Ground-state bootstrap of two coupled Kerr oscillators

Bosonic modes a and b have, with no cut-off on the number of quanta,
  H = a†²a² − a†a + b†²b² − b†b − 0.25(a†²b + b†a²).
Bound its lowest eigenvalue E₀ on both sides.

Bounds, including derived ones, are rounded outwards (lower ones down, upper ones up). Widths, growth factors and percentages come from the printed numbers.

H conserves a†a + 2b†b. Means are taken in a ground state, averaged over all phase rotations that fix H and complex conjugation, so they are real. The equations of motion are
  [a, H] = 2a†a² − 0.5a†b − a
  [b, H] = 2b†b² − 0.25a² − b
Stationarity, ⟨[O, H]⟩ = 0, gives
  O = b†a²: 4⟨a†b†a³⟩ − 2⟨b†²a²b⟩ + 0.25⟨a†²a²⟩ − ⟨a†b†ab⟩ + ⟨b†a²⟩ − 0.5⟨b†b⟩ = 0
No operator lowers the ground energy, so ⟨O†[H, O]⟩ ≥ 0:
  O = a: −2⟨a†²a²⟩ + 0.5⟨b†a²⟩ + ⟨a†a⟩ ≥ 0
  O = a†: 2⟨a†²a²⟩ − 0.5⟨b†a²⟩ + 3⟨a†a⟩ − 1 ≥ 0
  O = b: −2⟨b†²b²⟩ + 0.25⟨b†a²⟩ + ⟨b†b⟩ ≥ 0
  O = b†: 2⟨b†²b²⟩ − 0.25⟨b†a²⟩ + 3⟨b†b⟩ − 1 ≥ 0
  O = a†a: ⟨b†a²⟩ ≥ 0
  O = a†b: 2⟨a†²b†a²b⟩ − 2⟨a†b†²ab²⟩ + 0.25⟨a†b†a³⟩ − 0.5⟨b†²a²b⟩ + 4⟨a†b†ab⟩ − 2⟨b†²b²⟩ + 0.25⟨b†a²⟩ ≥ 0

A product of two consecutive integers is nonnegative, so it may be subtracted:
  H − 0.4968(a†a − 1)(a†a − 2) − 0.0016(a†a − 2)(a†a − 3) − 0.15(b†b − 1)(b†b − 2) = 0.5016a†²a² + 0.85b†²b² − 0.25(a†²b + b†a²) − 0.7b†b − 1.3032
This equals −2.16 + Σ v†Gv, where the positive pivots of G's Gaussian elimination show that it is a sum of squares:
  v = (b†b, 1), G = [0.85, −0.84; −0.84, 0.8568], pivots ≈ 0.85, 0.027
    v†Gv = 0.85b†²b² − 0.83b†b + 0.8568
  v = (a², b), G = [0.5016, −0.25; −0.25, 0.13], pivots ≈ 0.50, 0.0054
    v†Gv = 0.5016a†²a² − 0.25(a†²b + b†a²) + 0.13b†b
So E₀ ≥ −2.16. With squares only, the optimum has ⟨(a†a + b†b − 2)(a†a + b†b − 3)⟩ = −0.24, which no whole number of quanta allows. Imposing the sign of such products, near the mean numbers that diagonalization gives for the Kerr modes and their total, closes 66% of its distance from the best upper bound found below.

By themselves, squares O†O with O above degree 2 add nothing, since their leading terms can't cancel. They count in the rows that impose both ⟨O†O⟩ ≥ 0 and ⟨O†[H, O]⟩ ≥ 0, which do not use the products. The table has the least and greatest ⟨H⟩ that the constraints allow, for all O up to a degree, from exactly checked semidefinite duals. The width between them is relative to 1.35, the best upper bound's gain over the best coherent state, whose energy is about −0.721.

constraints | free moments | lower | upper | width | seconds
squares only | 6 | −2.229 | none | — | 0.07
squares and such products | 6 | −2.126 | none | — | 0.08
both, degree 2 | 11 | −2.229 | −0.25 | 1.5 | 0.08
both, degree 3 | 19 | −2.0771 | −1.24 | 0.62 | 0.2
both, degree 4 | 28 | −2.07390754 | −2.07390753 | 7.4×10⁻⁹ | 0.5

A trial state with 30 oscillator states a mode gives E₀ ≤ −2.07390753. With constraints left out at degree 3, each bound's distance from the opposite end of the best interval, [−2.07390754, −2.07390753], grows by the factor in brackets:

restriction | lower | upper
O above degree 2 only annihilates | −2.23 (×49) | −0.27 (×2.2)
O above degree 2 has at most one creation operator | −2.099 (×7.9) | −0.27 (×2.2)
no O above degree 2 mixes modes | −2.228 (×48) | −1.17 (×1.1)
⟨O†[H, O]⟩ ≥ 0 only to degree 2, stationarity kept | −2.0778 (×1.2) | −0.27 (×2.2)
⟨O†O⟩ only to degree 2 | −2.23 (×49) | −1.12 (×1.1)

With ⟨H⟩ at most the trial state's energy, the constraints bound other means, beside uncertified values.

mean of | certified at degree 3 | an optimum with squares only
a†a | [1.028, 1.105] | 1.33
b†b | [0.98, 1.10] | 1.08
a†²a² | [0.086, 0.181] | 0.43
a†b†ab | [0.98, 1.15] | 1.43

The best coherent state, rounded to a = 0.8 and b = 0.8, gives E₀ ≤ −0.716. On the Fock states |1, 1⟩, |3, 0⟩,
  H = [−2, −0.25√6; −0.25√6, 3],
and the vector (1, 0.12) gives E₀ ≤ −2.07390. The ratio ⟨a†²a²⟩/⟨a†a⟩² is in [0.07, 0.18], so the number distribution is narrower than Poisson's.